Casimir inequalities for the spin-(½, 1, ½) Heisenberg chain of linked triangles

Each cell n ∈ ℤ has spins aₙ, bₙ and cₙ of lengths ½, 1 and ½ (ħ = 1), and

H = Σₙ [aₙ·bₙ + bₙ·cₙ + aₙ·cₙ − cₙ·aₙ₊₁].

Bound the ground-state energy per cell, e, in exact rationals by adding angular momenta.

Bounds and percentage ranges are rounded outwards (lower ends down, upper ends up), but a fraction's decimal after ≈ is rounded to the nearest. The gap and percentages come from the printed bounds.

Averaged over n, let x = ⟨aₙ·bₙ + bₙ·cₙ⟩/2, y = ⟨aₙ·cₙ⟩ and z = ⟨cₙ·aₙ₊₁⟩, so that e = 2x + y − z. A block here is two groups of spins, with one coupling inside each and one between them. The pairs in a group of total length A add up to [A(A + 1) − Σs(s + 1)]/2, and groups of lengths A ≥ B have a scalar product in [−B(A + 1), AB]. A block's lowest level, averaged over its images under the lattice's symmetries, is a linear inequality on the means, and a linear program combines these.

Single bonds give x ≥ −1, y ≥ −3/4 and z ≤ 1/4, so e ≥ −2 − 3/4 − 1/4 = −3.

Blocks of three spins:
- With a₁ + c₁ of length 0 or 1, b₁·(a₁ + c₁) + 2 a₁·c₁ is at least 0 − 3/2 = −3/2 or −2 + 1/2 = −3/2, so x + y ≥ −3/4 (the last optimum had −7/4).
Then e = x + (x + y) − z ≥ −1 − 3/4 − 1/4 = −2. An optimal point is x = −1, y = 1/4, z = 1/4. Such blocks of four, five or six gain nothing in x, y and z alone.

All two-group blocks of up to six among seven consecutive spins (ordered a₁, b₁, c₁, a₂, …), with 12 unknowns, stay at −2.

From above, take products of blocks in which two groups at full length are coupled to their least total spin. The projection theorem gives the moments, and a bond between blocks has their product. Periods of 1, 2 and 3 cells were searched.
- Single spins, repeated every cell: point a₁, c₁ up and b₁ down. Then x = −1/2, y = 1/4 and z = 1/4, so e ≤ −1.
- Pairs, repeated every two cells: couple b₁ with c₁ to total spin ½, pointing down, so that ⟨b₁·c₁⟩ = −1, ⟨bᶻ₁⟩ = −2/3 and ⟨cᶻ₁⟩ = 1/6; likewise b₂ with a₂, pointing down; point a₁, c₂ up. Then x = (−2×1/3 − 2×1)/4 = −2/3, y = 1/12 and z = (1/36 + 1/4)/2 = 5/36, so e ≤ −25/18 ≈ −1.3889.
- Up to five spins, repeated every cell: couple a₁ + c₁ (spin 1) with b₁ to a singlet, so that, for example, ⟨a₁·b₁⟩ = −1. Then x = −1, y = 1/4 and z = 0, so e ≤ −7/4 = −1.75.

Numerically, weighted clusters of 11 spins certify e ≥ −1.82281 (0.4 s for the best cluster tried), and a matrix-product state of bond dimension 32 certifies e ≤ −1.82274 (0.5 s). The gap between the rational bounds −2 and −7/4 is 0.250, about 14% of |e| ≈ 1.82274. By the numerical bounds, the rational lower bound's own error is 70 to 71% of that gap.

The matrix-product state has x = −0.9637, y = 0.2323 and z = 0.1276 (uncertified). Its excess over −2 is the sum of each inequality's slack times its multiplier:

inequality | slack | multiplier | product
x ≥ −1 | 0.0363 | 1 | 0.0363
x + y ≥ −3/4 | 0.0186 | 1 | 0.0186
z ≤ 1/4 | 0.1224 | 1 | 0.1224

These products, from the rounded means, add up to 0.1773.